One electron on the bare nuclei of tetrahydrofuran

The 13 nuclei of C₄H₈O are fixed by this idealized Z-matrix, in bohr and degrees:
C1
C2 C1 2.85
C3 C2 2.86 C1 101.9
O4 C3 2.71 C2 106.7 C1 −31
C5 O4 2.71 C3 108.5 C2 12
H6 C1 2.07 C2 109.8 C3 −80
H7 C1 2.07 C2 113.8 C3 159
H8 C2 2.07 C1 109.8 C5 −80
H9 C2 2.07 C1 113.8 C5 159
H10 C3 2.07 C2 112.6 C1 −152
H11 C3 2.07 C2 111.2 C1 86
H12 C5 2.07 C1 112.6 C2 −152
H13 C5 2.07 C1 111.2 C2 86
One nonrelativistic electron in ℝ³ has H = −½Δ − Σ Zᵢ/rᵢ in atomic units. We enclose the deepest levels of this ion, C₄H₈O³⁹⁺.

Bounds are rounded outwards (lower ones down, upper ones up). Percentages come from the printed numbers.

Near a nucleus Z, the other 12 attract by Φ + U₁ + U₂ + …, where the multipole Uₗ has the angular mean square (Mₗrˡ)²/(2l+1), so M₁ is the field. Its 1s level should be near e = −Z²/2 − Φ. Distances are shown rounded, but all sums use them unrounded.
C1: Φ = 2×6/2.85 + 6/4.43 + 8/4.47 + 2×1/2.07 + 1/4.05 + 1/4.14 + 1/6.23 + 1/5.33 + 1/4.12 + 1/4.09 ≈ 9.641, so e ≈ −27.641. The fields, 0.74 from C2, 0.74 from C5, 0.40 from O4, 0.31 from C3 and 8 more, combine to M₁ = 1.45; M₂ = 0.242 and M₃ = 0.217.
C2: Φ = 6/2.85 + 6/2.86 + 8/4.47 + 6/4.43 + 1/4.05 + 1/4.14 + 2×1/2.07 + 1/4.12 + 1/4.09 + 1/6.23 + 1/5.32 ≈ 9.637, so e ≈ −27.637. The fields, 0.74 from C1, 0.73 from C3, 0.40 from O4, 0.31 from C5 and 8 more, combine to M₁ = 1.45; M₂ = 0.241 and M₃ = 0.216.
C3: Φ = 6/4.43 + 6/2.86 + 8/2.71 + 6/4.40 + 1/5.18 + 1/6.29 + 1/4.07 + 1/4.14 + 2×1/2.07 + 1/5.98 + 1/5.58 ≈ 9.919, so e ≈ −27.919. The fields, 1.1 from O4, 0.73 from C2, 0.31 from C5, 0.31 from C1 and 8 more, combine to M₁ = 1.55; M₂ = 0.313 and M₃ = 0.265.
O4: Φ = 2×6/4.47 + 2×6/2.71 + 1/5.35 + 2×1/6.25 + 1/5.36 + 1/3.94 + 1/3.87 + 1/3.93 + 1/3.88 ≈ 8.831, so e ≈ −40.831. The fields, 0.82 from C3, 0.82 from C5, 0.30 from C1, 0.30 from C2 and 8 more, combine to M₁ = 1.71; M₂ = 0.398 and M₃ = 0.187.
C5: Φ = 6/2.85 + 6/4.43 + 6/4.40 + 8/2.71 + 1/4.06 + 1/4.13 + 1/5.18 + 1/6.29 + 1/5.98 + 1/5.58 + 2×1/2.07 ≈ 9.925, so e ≈ −27.925. The fields, 1.1 from O4, 0.74 from C1, 0.31 from C3, 0.31 from C2 and 8 more, combine to M₁ = 1.55; M₂ = 0.313 and M₃ = 0.266.

Cutting space into disjoint balls and their exterior, with Neumann conditions, lowers every level. For a nucleus alone in a ball of radius d, the slopes of hydrogen's regular s and p solutions at Zd give floors, in units of Z²: O (d = 0.7) has its first two levels above −0.503×64 and −0.181×64; C (d = 0.9) has its first two levels above −0.504×36 and −0.183×36; H (d = 0.6) has no level under −2.557. In O4's ball the others attract by at most Σ Z/(distance − 0.7) ≈ 2×6/3.77 + 2×6/2.01 + 1/4.65 + 2×1/5.55 + 1/4.66 + 1/3.24 + 1/3.17 + 1/3.23 + 1/3.18, which rounds up to 11.2. The exterior's potential is harmonic, so it is lowest on some ball's surface. For each ball, here are that attraction, the floors under its first two levels, and the floor under the potential on its surface.
ball | others | first | second | surface
C1, C2 | 13.5 | −31.7 | −20.1 | −20.2
C3, C5 | 14.1 | −32.3 | −20.7 | −20.8
O4 | 11.2 | −43.4 | −22.8 | −22.7
H11 (the worst H) | 12.3 | −14.9 | – | −14.0
So at most 5 levels lie under ρ = −22.8, set by O4's second level, and the ground energy is at least −43.4, against −800 for the united atom.

With that count, Temple's lower bound lies about σ²/(−22.8 − e) under the energy of a trial function with variance σ². A plain 1s has σ² ≈ M₁²/Z² + 9M₂²/2Z⁴ + 45M₃²/Z⁶. The factor 1 + Σ Uₗ(1/(lZ²) + r/((l+1)Z)), over l ≤ L, cancels those multipoles and gains about 9M₁²/4Z⁴ + 15M₂²/2Z⁶ + 525M₃²/8Z⁸.
C1: σ² ≈ 1.45²/36 + 0.242²/288 + 0.217²/1037 ≈ 0.059, and with every remainder bounded it is at most 0.060, costing 0.060/4.84 = 0.012. Polarizing gains 0.0037 + 9.4×10⁻⁶ + 1.8×10⁻⁶, and leaves σ² ≤ 0.00053, 0.00018, 0.00013 for L = 1, 2, 3.
C2: σ² ≈ 1.45²/36 + 0.241²/288 + 0.216²/1037 ≈ 0.059, and with every remainder bounded it is at most 0.060, costing 0.060/4.84 = 0.012. Polarizing gains 0.0037 + 9.3×10⁻⁶ + 1.8×10⁻⁶, and leaves σ² ≤ 0.00053, 0.00018, 0.00013 for L = 1, 2, 3.
C3: σ² ≈ 1.55²/36 + 0.313²/288 + 0.265²/1037 ≈ 0.067, and with every remainder bounded it is at most 0.068, costing 0.068/5.12 = 0.013. Polarizing gains 0.0042 + 1.6×10⁻⁵ + 2.7×10⁻⁶, and leaves σ² ≤ 0.00076, 0.00025, 0.00017 for L = 1, 2, 3.
O4: σ² ≈ 1.71²/64 + 0.398²/910 + 0.187²/5825 ≈ 0.046, and with every remainder bounded it is at most 0.046, costing 0.046/18.0 = 0.0026. Polarizing gains 0.0016 + 4.5×10⁻⁶ + 1.4×10⁻⁷, and leaves σ² ≤ 0.00023, 2.7×10⁻⁵, 2.0×10⁻⁵ for L = 1, 2, 3.
C5: σ² ≈ 1.55²/36 + 0.313²/288 + 0.266²/1037 ≈ 0.067, and with every remainder bounded it is at most 0.068, costing 0.068/5.13 = 0.013. Polarizing gains 0.0042 + 1.6×10⁻⁵ + 2.8×10⁻⁶, and leaves σ² ≤ 0.00076, 0.00025, 0.00017 for L = 1, 2, 3.

Lehmann's method treats the 5 functions together: if (H−λ)(H−ρ) is negative on the span of m of them, m levels lie between λ and ρ. Terms between sites are bounded by Cauchy–Schwarz. This and Ritz's upper bounds take 0.7 s of interval arithmetic. The table has each level's enclosure without polarization, its widths before rounding as L grows, and the best enclosure.
level | near | L=0 | widths at L=1, 2, 3 | best | width/Φ
1 | O4 | [−40.8337, −40.8311] | 1×10⁻⁵, 1×10⁻⁶, 9×10⁻⁷ | [−40.8327467, −40.8327457] | 1×10⁻⁵%
2 | C5 | [−27.939, −27.925] | 0.0001, 5×10⁻⁵, 3×10⁻⁵ | [−27.92950, −27.92946] | 0.0004%
3 | C3 | [−27.933, −27.919] | 0.0001, 5×10⁻⁵, 3×10⁻⁵ | [−27.92325, −27.92321] | 0.0004%
4 | C1 | [−27.653, −27.640] | 0.0002, 0.0001, 0.0001 | [−27.64442, −27.64431] | 0.001%
5 | C2 | [−27.650, −27.637] | 0.0002, 9×10⁻⁵, 0.0001 | [−27.64085, −27.64076] | 0.0009%

Only the rounding of the Z-matrix makes Φ differ within {C1, C2} and {C3, C5}, which symmetry would make equivalent. The C levels spread over at least 0.288, from C5 up to C2. To more digits C5's e is in [−27.9252528, −27.9252527], so level 2 lies between 0.00420 and 0.00425 below it. The balls' −43.4 was 6.3% too low.